Sobolev-type inequalities for a linear-plus-quadratic potential in three dimensions

(a) A particle in three dimensions has H = −∇² + V with V = r² + r/4 (ħ²/2m = 1). E₀ is its lowest energy. Bound E₀ from below by integrals over the classically allowed region.
(b) As in (a), with V = r² + r.
(c) As in (a), with V = r² + 9r.

Bounds are rounded outwards (lower ones down, upper ones up), and integrals are rounded up. Gaps and percentages come from the rounded numbers as printed.

(a) The ground state has no node, so work among radial states. Here ∇²ψ = ψ″ + 2ψ′/r, with weight r².

On the line, a well −v binds with energy at most κ², where κ^(2p − 1) = Cₚ∫vᵖ, C₁ = 1/2, C₂ = 3/16 and C₃ = 5/36 (Keller's sharp form of Sobolev's inequality). In the variable ln r, H ≥ μ says that the well r²(μ − V) binds with κ ≤ 1/2. V increases, so for μ = V(R) it is enough that Cₚ∫r^(2p − 1)(μ − V)ᵖ dr over (0, R) is at most (1/2)^(2p − 1).

With r = Rs, μ − V = a(1 − s²) + b(1 − s), where a = R² and b = R/4. Let Iₚ = ∫r^(2p − 1)(μ − V)ᵖ over (0, R).

I₁ = R²(a/4 + b/6) = R⁴/4 + R³/24. At R = 1.35, with each term rounded up, that is at most 0.8304 + 0.1026 = 0.933, within the allowed 1, so E₀ ≥ 1.35² + (1/4)·1.35 = 54/25 = 2.16.

I₂ = R⁴(a²/24 + 11ab/210 + b²/60) = R⁸/24 + 11R⁷/840 + R⁶/960. At R = 1.35, with each term rounded up, that is at most 0.4597 + 0.1071 + 0.0064 = 0.5732, within the allowed 2/3, so E₀ ≥ 1.35² + (1/4)·1.35 = 54/25 = 2.16.

I₃ = R⁶(a³/120 + 71a²b/4620 + ab²/105 + b³/504) = R¹²/120 + 71R¹¹/18480 + R¹⁰/1680 + R⁹/32256. At R = 1.25, with each term rounded up, that is at most 0.1213 + 0.0448 + 0.0056 + 0.0003 = 0.172, within the allowed 9/40, so E₀ ≥ 1.25² + (1/4)·1.25 = 15/8 = 1.875.

Upper bound. The mean energy of any trial state is at least E₀. The state ψ = e^(−a²r²/2) has ⟨rⁿ⁺²⟩/⟨rⁿ⟩ = (n + 3)/(2a²) and ⟨r⟩ = 2/(√π·a), and kinetic energy 3a²/2. So ⟨H⟩ = 3a²/2 + 3/(2a²) + 1/(2√π·a), which has a minimum near a = 1.02, and a = 1 gives E₀ ≤ 3/2 + 3/2 + 1/(2√π) = 3 + 1/(2√π) < 3.2821.

So 2.1600 ≤ E₀ ≤ 3.2821, a gap of 34% of the zero-point energy. Numerically (uncertified) E₀ ≈ 3.27876. On the same scale the lower bounds 2.1600, 2.1600 and 1.8750 miss it by 34%, 34% and 43%, and the upper by 0.10%.

(b) With r = Rs, μ − V = a(1 − s²) + b(1 − s), where a = R² and b = R.

I₁ = R²(a/4 + b/6) = R⁴/4 + R³/6. At R = 1.25, with each term rounded up, that is at most 0.6104 + 0.3256 = 0.936, within the allowed 1, so E₀ ≥ 1.25² + 1.25 = 45/16 > 2.812.

I₂ = R⁴(a²/24 + 11ab/210 + b²/60) = R⁸/24 + 11R⁷/210 + R⁶/60. At R = 1.25, with each term rounded up, that is at most 0.2484 + 0.2498 + 0.0636 = 0.5618, within the allowed 2/3, so E₀ ≥ 1.25² + 1.25 = 45/16 > 2.812.

I₃ = R⁶(a³/120 + 71a²b/4620 + ab²/105 + b³/504) = R¹²/120 + 71R¹¹/4620 + R¹⁰/105 + R⁹/504. At R = 1.15, with each term rounded up, that is at most 0.0446 + 0.0715 + 0.0386 + 0.007 = 0.1617, within the allowed 9/40, so E₀ ≥ 1.15² + 1.15 = 989/400 > 2.472.

Upper bound. The state ψ = e^(−a²r²/2) has ⟨rⁿ⁺²⟩/⟨rⁿ⟩ = (n + 3)/(2a²) and ⟨r⟩ = 2/(√π·a), and kinetic energy 3a²/2. So ⟨H⟩ = 3a²/2 + 3/(2a²) + 2/(√π·a), which has a minimum near a = 1.09, and a = 9/8 gives E₀ ≤ 243/128 + 32/27 + 16/(9√π) < 4.087.

So 2.812 ≤ E₀ ≤ 4.087, a gap of 31% of the zero-point energy. Numerically (uncertified) E₀ ≈ 4.0787. On the same scale the lower bounds 2.812, 2.812 and 2.472 miss it by 31%, 31% and 39%, and the upper by 0.20%.

(c) With r = Rs, μ − V = a(1 − s²) + b(1 − s), where a = R² and b = 9R.

I₁ = R²(a/4 + b/6) = R⁴/4 + 3R³/2. At R = 0.83, with each term rounded up, that is at most 0.1187 + 0.8577 = 0.9764, within the allowed 1, so E₀ ≥ 0.83² + 9·0.83 = 81589/10000 > 8.158.

I₂ = R⁴(a²/24 + 11ab/210 + b²/60) = R⁸/24 + 33R⁷/70 + 27R⁶/20. At R = 0.84, with each term rounded up, that is at most 0.0104 + 0.1392 + 0.4743 = 0.6239, within the allowed 2/3, so E₀ ≥ 0.84² + 9·0.84 = 5166/625 > 8.265.

I₃ = R⁶(a³/120 + 71a²b/4620 + ab²/105 + b³/504) = R¹²/120 + 213R¹¹/1540 + 27R¹⁰/35 + 81R⁹/56. At R = 0.75, with each term rounded up, that is at most 0.0003 + 0.0059 + 0.0435 + 0.1087 = 0.1584, within the allowed 9/40, so E₀ ≥ 0.75² + 9·0.75 = 117/16 > 7.312.

Upper bound. The state ψ = e^(−a²r²/2) has ⟨rⁿ⁺²⟩/⟨rⁿ⟩ = (n + 3)/(2a²) and ⟨r⟩ = 2/(√π·a), and kinetic energy 3a²/2. So ⟨H⟩ = 3a²/2 + 3/(2a²) + 18/(√π·a), which has a minimum near a = 1.59, and a = 8/5 gives E₀ ≤ 96/25 + 75/128 + 45/(4√π) < 10.774.

So 8.265 ≤ E₀ ≤ 10.774, a gap of 23% of the zero-point energy. Numerically (uncertified) E₀ ≈ 10.7501. On the same scale the lower bounds 8.158, 8.265 and 7.312 miss it by 24%, 23% and 32%, and the upper by 0.22%.